Order of two Bloch levels at Γ in a rectangular lattice with plane group pg

A particle in the infinite continuum has H = −∇² + V, with

V = −0.6 C₁ − 0.6 C₂ + 0.5 C₃
C₁ = cos x
C₂ = sin x cos y
C₃ = sin 2x sin y

The coordinates are the phases bᵢ·r of the cell's reciprocal basis, so ∇² = ∂x² + 2∂y², with energies in units of ħ²b₁²/2m. Reciprocal vectors G = (h, j) have integer entries, and |G|² = h² + 2j².

At Bloch vector k = (0, 0), sector A is even under (x, y) → (−x, y + π). Sector B is odd under (−x, y + π). Bound their lowest levels, E_A and E_B, and Δ = E_B − E_A.

Bounds are rounded outwards (lower ones down, upper ones up). Percentages, and bounds on Δ for this V, come from the printed numbers.

Term by term V ≥ −(0.6×1 + 0.6×1 + 0.5×1) = −1.7, and subdividing the cell proves V ≥ v = −1.09.

Sector A has symmetrized waves of kinetic energy 0, 1, 3, …, of which eight are needed.

function | kinetic energy t | mean square
f₁ = 1 | 0 | 1
f₂ = cos x | 1 | 1/2
f₃ = sin x sin y | 3 | 1/4
f₄ = sin x cos y | 3 | 1/4
f₅ = cos 2x | 4 | 1/2
f₆ = sin 2x sin y | 6 | 1/4
f₇ = sin 2x cos y | 6 | 1/4
f₈ = sin 3x sin y | 11 | 1/4

C₁f₁ = f₂
C₂f₁ = f₄
C₃f₁ = f₆
Vf₁ = −0.6 f₂ − 0.6 f₄ + 0.5 f₆
C₁f₂ = (1/2) f₁ + (1/2) f₅
C₂f₂ = (1/2) f₇
C₃f₂ = (1/2) f₃ + (1/2) f₈
Vf₂ = −0.3 f₁ + 0.25 f₃ − 0.3 f₅ − 0.3 f₇ + 0.25 f₈

So f₁ has energy θ = 0, and squared couplings (after normalization) w₂ = 0.6²/2 = 0.18, w₄ = 0.6²/4 = 0.09 and w₆ = 0.5²/4 = 0.0625. Orthogonal to f₁ and f₂, H ≥ t + v ≥ 3 − 1.09 = 1.91. So E = −0.211 is a lower bound if the Schur complement of H − E on f₁ and f₂ is nonnegative. Each other function lowers that by at most the product of its couplings over t + v − E, which leaves [[a, b], [b, c]], with
a = 0.211 − 0.09/2.121 − 0.0625/5.121 ≥ 0.1563
c = 0.6055 − 0.015625/2.121 − 0.045/3.121 − 0.0225/5.121 − 0.015625/10.121 ≥ 0.5777
b = −0.3
As a > 0 and ac ≥ b², E_A ≥ −0.211. From above, f₁ + u f₂ has energy (−0.6 u + 0.5 u²)/(1 + 0.5 u²), and u = 0.52 gives E_A ≤ −0.155.

Sector B starts at t = 1, 2, 2, …, of which nine are needed.

function | t | mean square
g₁ = sin x | 1 | 1/2
g₂ = cos y | 2 | 1/2
g₃ = cos x cos y | 3 | 1/4
g₄ = cos x sin y | 3 | 1/4
g₅ = sin 2x | 4 | 1/2
g₆ = cos 2x cos y | 6 | 1/4
g₇ = sin x cos 2y | 9 | 1/4
g₈ = cos 3x sin y | 11 | 1/4
g₉ = sin 2x sin 2y | 12 | 1/4

C₁g₁ = (1/2) g₅
C₂g₁ = (1/2) g₂ − (1/2) g₆
C₃g₁ = (1/2) g₄ − (1/2) g₈
Vg₁ = −0.3 g₂ + 0.25 g₄ − 0.3 g₅ + 0.3 g₆ − 0.25 g₈
C₁g₂ = g₃
C₂g₂ = (1/2) g₁ + (1/2) g₇
C₃g₂ = (1/2) g₉
Vg₂ = −0.3 g₁ − 0.6 g₃ − 0.3 g₇ + 0.25 g₉

Here θ = 1, and w₂ = 0.3² = 0.09, w₄ = 0.25²/2 = 0.03125, w₅ = 0.3² = 0.09, w₆ = 0.3²/2 = 0.045 and w₈ = 0.25²/2 = 0.03125. Keeping g₁ and g₂, with E = 0.823 below 2 − 1.09:
a = 0.177 − 0.03125/1.087 − 0.09/2.087 − 0.045/4.087 − 0.03125/9.087 ≥ 0.0906
c = 1.177 − 0.18/1.087 − 0.045/7.087 − 0.03125/10.087 ≥ 1.0019
b = −0.3
As a > 0 and ac ≥ b², E_B ≥ 0.823. From above, g₁ + u g₂ has energy (1 − 0.6 u + 2 u²)/(1 + u²), and u = 0.28 gives E_B ≤ 0.917.

So far 0.978 ≤ Δ ≤ 1.128, which already puts A lower. Now let P project on a sector's n functions of least kinetic energy, listed above or not. Ritz's upper bound ignores the rest. Schur's lower bound keeps the couplings to them, but lowers V to −1.09 among them. Aronszajn's lowers W = V + 1.09 ≥ 0 to WP(PWP)⁻¹PW, and also bounds the second level, which Temple's inequality needs.

sector | n | Ritz (upper) | Schur | Aronszajn | Temple | (upper − best lower)/splitting | time
A | 1 | 0.00 | −0.50 | −0.40 | −0.83 | 38% | 3 ms
A | 4 | −0.181 | −0.198 | −0.198 | −0.245 | 1.6% | 3 ms
A | 9 | −0.19444 | −0.19505 | −0.19503 | −0.19922 | 0.056% | 3 ms
A | 21 | −0.1949845 | −0.1949862 | −0.1949862 | −0.1950131 | 0.00016% | 4 ms
B | 1 | 1.00 | 0.61 | 0.67 | no bound | 31% | 3 ms
B | 3 | 0.917 | 0.814 | 0.833 | 0.624 | 8.0% | 3 ms
B | 8 | 0.8583 | 0.8540 | 0.8541 | 0.8188 | 0.40% | 2 ms
B | 18 | 0.854519 | 0.854483 | 0.854484 | 0.853906 | 0.0033% | 3 ms
B | 42 | 0.85448572 | 0.85448571 | 0.85448571 | 0.85448563 | 9.5×10⁻⁷% | 5 ms

Hence 1.04947021 ≤ Δ ≤ 1.04947192, and A is lower. Among all the levels at this k (uncertified), E_A is band 1 and E_B is band 2.

First-order perturbation theory gives Δ = 1. Second order gives 0 − 0.18/1 − 0.09/3 − 0.0625/6 ≈ −0.2204 for A, which is provably too low, by about 2.4% of |Δ|. For B it gives 1 − 0.09/1 − 0.03125/2 − 0.09/3 − 0.045/5 − 0.03125/10 ≈ 0.8523, which is provably too low, by about 0.21% of |Δ|.

With λV in place of V, the two unrounded second-order sums predict Δ ≈ 1 + 0.07267 λ².

λ | predicted | certified Δ
−1 | 1.07 | [1.04, 1.05]
0.25 | 1.00 | [1.00, 1.01]
0.5 | 1.02 | [1.01, 1.02]
1 | 1.07 | [1.04, 1.05]
2 | 1.29 | [1.08, 1.09]
4 | 2.16 | [0.993, 0.994]